Critical couplings of the Buckingham polarization potential, from Birman–Schwinger traces

In the continuum in three dimensions, H = −∇² − g v(r) (ħ = 1, mass ½), with v(r) = 1/(1 + r²)². Bound states with ℓ = 0 appear at couplings g₁ < g₂ < …. Bound the first two from the sums Tₙ = Σⱼ gⱼ⁻ⁿ, then repeat for ℓ = 1 and for ℓ = 2.

Bounds are rounded outwards (lower ones down, upper ones up). Percentages come from the printed numbers.

At zero energy the radial function is f, with f″ + 2f′/r = −g v f and f(0) = 1. It decays when the Jost function D(g) = f(∞) vanishes. Expanding f = Σ(−g)ⁿfₙ gives f₀ = 1 and fₙ₊₁(r) = ∫₀^r s v(s) [1 − s/r] fₙ(s) ds, and these nested integrals were enclosed with piecewise Taylor polynomials in 1.1 s. With D = Σ(−g)ⁿdₙ:

d₁ = ∫ r v dr = 1/2 = 0.5
d₂ ≈ 0.06657486, d₃ ≈ 0.004074862, d₄ ≈ 0.0001432778, d₅ ≈ 3.271023×10⁻⁶, d₆ ≈ 5.240636×10⁻⁸

Decimals are shown rounded, and later steps use unrounded values. D is the determinant Π(1 − g/gⱼ) of a positive kernel, so T₁ = d₁, T₂ = d₁T₁ − 2d₂, and so on by Newton's identities:

T₂ ≈ 0.25000000 − 0.13314972 ≈ 0.11685028
T₃ ≈ 0.058425138 − 0.033287431 + 0.012224587 ≈ 0.037362294
T₄ ≈ 0.018681147 − 0.0077792910 + 0.0020374312 − 0.00057311122 ≈ 0.012366176
T₅ ≈ 0.0041165634, T₆ ≈ 0.0013718305

Positivity means Tₙ^(−1/n) < g₁ < Tₙ₋₁/Tₙ. By Bonferroni's inequalities, the first zero of D cut off at order n is a lower bound for odd n and an upper one for even n. A validated node count gives 2.99999999 < g₁ < 3.00000001, and brackets give each printed bound's relative error, from the middle of that interval.

n | Tₙ^(−1/n) | Tₙ₋₁/Tₙ | zero at order n
1 | 2.00 (33%) | none | 2.00 (33%)
2 | 2.925 (2.5%) | 4.28 (43%) | none
3 | 2.9912 (0.29%) | 3.13 (4.3%) | 2.948 (1.7%)
4 | 2.9987 (0.043%) | 3.022 (0.73%) | 3.0039 (0.13%)
5 | 2.99980 (0.0067%) | 3.0041 (0.14%) | 2.99981 (0.0063%)
6 | 2.999967 (0.0011%) | 3.00079 (0.026%) | 3.0000068 (0.00023%)

Four traces also define a 2×2 Ritz problem, (T₁ − gT₂)(T₃ − gT₄) = (T₂ − gT₃)², or g² − 37.04977g + 102.4904 = 0. Its roots G₁ ≈ 3.0110 and G₂ ≈ 34.039 give g₁ ≤ 3.011, 2.0 times closer than T₃/T₄, and g₂ ≤ 34.1. Taking G₂⁻⁴ ≈ 7.45×10⁻⁷ out of T₄ raises that trace's bound from 2.998756 to g₁ ≥ 2.998801, which removes 3.6% of its error. Taking G₁⁻² ≈ 0.11030 out of T₂ gives g₂ ≥ 12.3, which is 18% below the node count's g₂ ≈ 15.000.

For ℓ = 1, the kernel is [1 − (s/r)³]/3:
d₁ = ∫ r v dr/3 = 1/6 ≈ 0.1666667
d₂ ≈ 0.01101931, d₃ ≈ 0.0004017602, d₄ ≈ 9.357751×10⁻⁶
T₂ ≈ 0.027777778 − 0.022038614 ≈ 0.005739164
T₃ ≈ 0.00095652733 − 0.00183655115 + 0.00120528049 ≈ 0.0003252567
T₄ ≈ 0.000054209444 − 0.000063241609 + 0.000066960027 − 0.000037431006 ≈ 0.00002049686
Then g² − 130.8327g + 1796.131 = 0, so 14.86 ≤ g₁ ≤ 15.59 and, from T₃, 25.3 ≤ g₂ ≤ 115.3.

For ℓ = 2, the kernel is [1 − (s/r)⁵]/5:
d₁ = ∫ r v dr/5 = 0.1
d₂ ≈ 0.004352640, d₃ ≈ 0.0001115841, d₄ ≈ 1.918808×10⁻⁶
T₂ ≈ 0.01000000 − 0.008705280 ≈ 0.001294720
T₃ ≈ 0.00012947195 − 0.00043526402 + 0.00033475244 ≈ 0.00002896037
T₄ ≈ 2.8960366×10⁻⁶ − 5.6354483×10⁻⁶ + 0.0000111584146 − 7.6752336×10⁻⁶ ≈ 7.437693×10⁻⁷
Then g² − 296.7846g + 9815.235 = 0, so 34.05 ≤ g₁ ≤ 38.0 and, from T₃, 45.5 ≤ g₂ ≤ 259.

In these two cases node counts give g₁ ≈ 15.000 and 35.000, and g₂ ≈ 35.000 and 63.000, so g₂/g₁ goes from 5.00 to 2.33 and 1.80. Bargmann's 1/T₁ now falls short of g₁ by 60% and 71%, and T₂^(−1/2) by 12% and 21%. These intervals don't order the second ℓ = 0 level and the first ℓ = 2 level, which the node count puts at g ≈ 15.000 and 35.000.